Stability against breakup of charges (+2, +2, −1, −1, −1) of masses (2, 2, 1, 1, 1)

Five point charges move in continuous three-dimensional space, with H = Σ pᵢ²/2mᵢ + Σᵢ<ⱼ qᵢqⱼ/rᵢⱼ and ħ = 1. Particles 1 to 5 have charges +2, +2, −1, −1, −1 and masses 2, 2, 1, 1, 1. E is the bottom of the spectrum, at zero total momentum. No exclusion principle is imposed, as if identical particles were bosons or all had different internal states. Labels such as 13 name groups of particles. Is there a bound state, and by how much?

All bounds are rounded outwards (lower ones down, upper ones up), with T and the required −V rounded up. Percentages come from the printed numbers and, except the first trial function's, are rounded down.

By the HVZ theorem the continuum starts at the lowest breakup into two fragments. A trial energy proves binding only against lower bounds on those. A fragment with no attraction counts as 0, and a pair with attraction −g/r and ν = 1/mᵢ + 1/mⱼ has −g²/(2ν). Triples are bounded below by a verified local energy (Barta) or by their pairs, and quadruples by a splitting into triples. Upper bounds come from Gaussians or from their own breakups. Rounded outwards:
13, 14, 15, 23, 24, 25: g = 2, ν = 1.5, energy [−1.3334, −1.3333]
123, 124, 125: [−1.3356, −1.3333], not shown to be below its pair 13
134, 135, 145, 234, 235, 245: [−1.9376, −1.9343], at least 45% below its pair 13
1234, 1235, 1245: [−2.7218, −2.6666]
1345, 2345: [−2.1204, −2.0200]

The breakups, up to symmetry, are:
fragments | their charges | energy
134 + 25 | 0, +1 | [−3.2710, −3.2676]
1234 + 5 | +2, −1 | [−2.7218, −2.6666]
1345 + 2 | −1, +2 | [−2.1204, −2.0200]
123 + 45 | +3, −2 | [−1.3356, −1.3333]
345 + 12 | −3, +4 | 0
The lowest is 134 + 25.

A first trial function is exp(−Σ aᵢⱼrᵢⱼ²), with a₁₃ = a₁₄ = a₁₅ = a₂₃ = a₂₄ = a₂₅ = 0.16 and the rest zero. Its kinetic energy is (3/2)Σaν ≈ (3/2)(6 × 0.16 × 1.5) ≈ 2.16. Each ⟨1/r⟩ is √(8/(πΩ)), where Ω is the pair's resistance in a network of conductances aᵢⱼ: Ω₁₂ = 4.167, Ω₁₃ = Ω₁₄ = Ω₁₅ = Ω₂₃ = Ω₂₄ = Ω₂₅ = 4.167, Ω₃₄ = Ω₃₅ = Ω₄₅ = 6.250. The potential energy is 4 × 0.7817 − 12 × 0.7817 + 3 × 0.6383 ≈ −4.34. The total, about −2.18, is 33% short of −3.2710.

Sums of such Gaussians, symmetrized and with every aᵢⱼ locally optimized as a random search adds terms, under a growing cap on their widths, give in ball arithmetic the upper bounds U. Margins are relative, and rounded down.
Gaussians | U | margin below −3.2710 | below −3.2676 (no proof) | seconds
1 | −3.10 | −5.23% | −5.13% | 0.04
4 | −3.45 | 5.47% | 5.58% | 0.2
12 | −3.52 | 7.61% | 7.72% | 1.4
35 | −3.5381 | 8.16% | 8.27% | 4.3
100 | −3.5400 | 8.22% | 8.33% | 15
300 | −3.5402 | 8.22% | 8.34% | 78

U first passes −3.2710 with four Gaussians. The system is bound, by at least 0.269. A separate splitting of H into triples gives E ≥ −4.481, so the binding energy is at most 1.22.

In the last trial state (⟨1/r⟩ is rounded so as to raise the energy, and ⟨r⟩ is uncertified):
pairs | qᵢqⱼ | ⟨1/r⟩ | ⟨r⟩ | ⟨r⟩ of the pair alone
12 | +4 | 0.56184 | 2.13 | –
13, 14, 15, 23, 24, 25 | −2 | 0.93998 | 1.66 | 1.13
34, 35, 45 | +1 | 0.65071 | 2.04 | –
Its potential energy is thus V ≤ −7.0802, and its kinetic energy is found to be T ≤ 1.1593/m₁ + 1.1593/m₂ + 0.79365/m₃ + 0.79365/m₄ + 0.79365/m₅. For other masses the same state, best dilated, gives E ≤ −V²/(4T). That proves binding if it's below each breakup whose fragments don't have opposite charges, since a 1/r tail binds any that do. For a fragment of three or more, lighter particles keep the lower bound, and ones f times as heavy at worst multiply it by f. For example:
change | T | E ≤ | those breakups ≥ | verdict
m₁ × 0.8 | 3.6852 | −3.400 | −3.271 (134 + 25) | bound
m₁ × 1.25 | 3.4244 | −3.659 | −3.756 (134 + 25) | undecided
m₃ × 0.8 | 3.7387 | −3.352 | −3.271 (134 + 25) | bound
m₃ × 1.25 | 3.3816 | −3.706 | −3.756 (134 + 25) | undecided
m₁ and m₂ × 0.8 | 3.8301 | −3.272 | −3.169 (13 + 245) | bound
m₁ and m₂ × 1.25 | 3.3084 | −3.788 | −3.851 (13 + 245) | undecided
m₃, m₄ and m₅ × 0.8 | 4.1355 | −3.030 | −3.081 (13 + 245) | undecided
m₃, m₄ and m₅ × 1.25 | 3.0641 | −4.090 | −3.961 (13 + 245) | bound
At the original masses it's enough that −V ≥ 6.8060 > √(4 × 3.5403 × 3.2710). The repulsions add up to at most 4.200 and can only raise thresholds, so they could all be 6.5% stronger.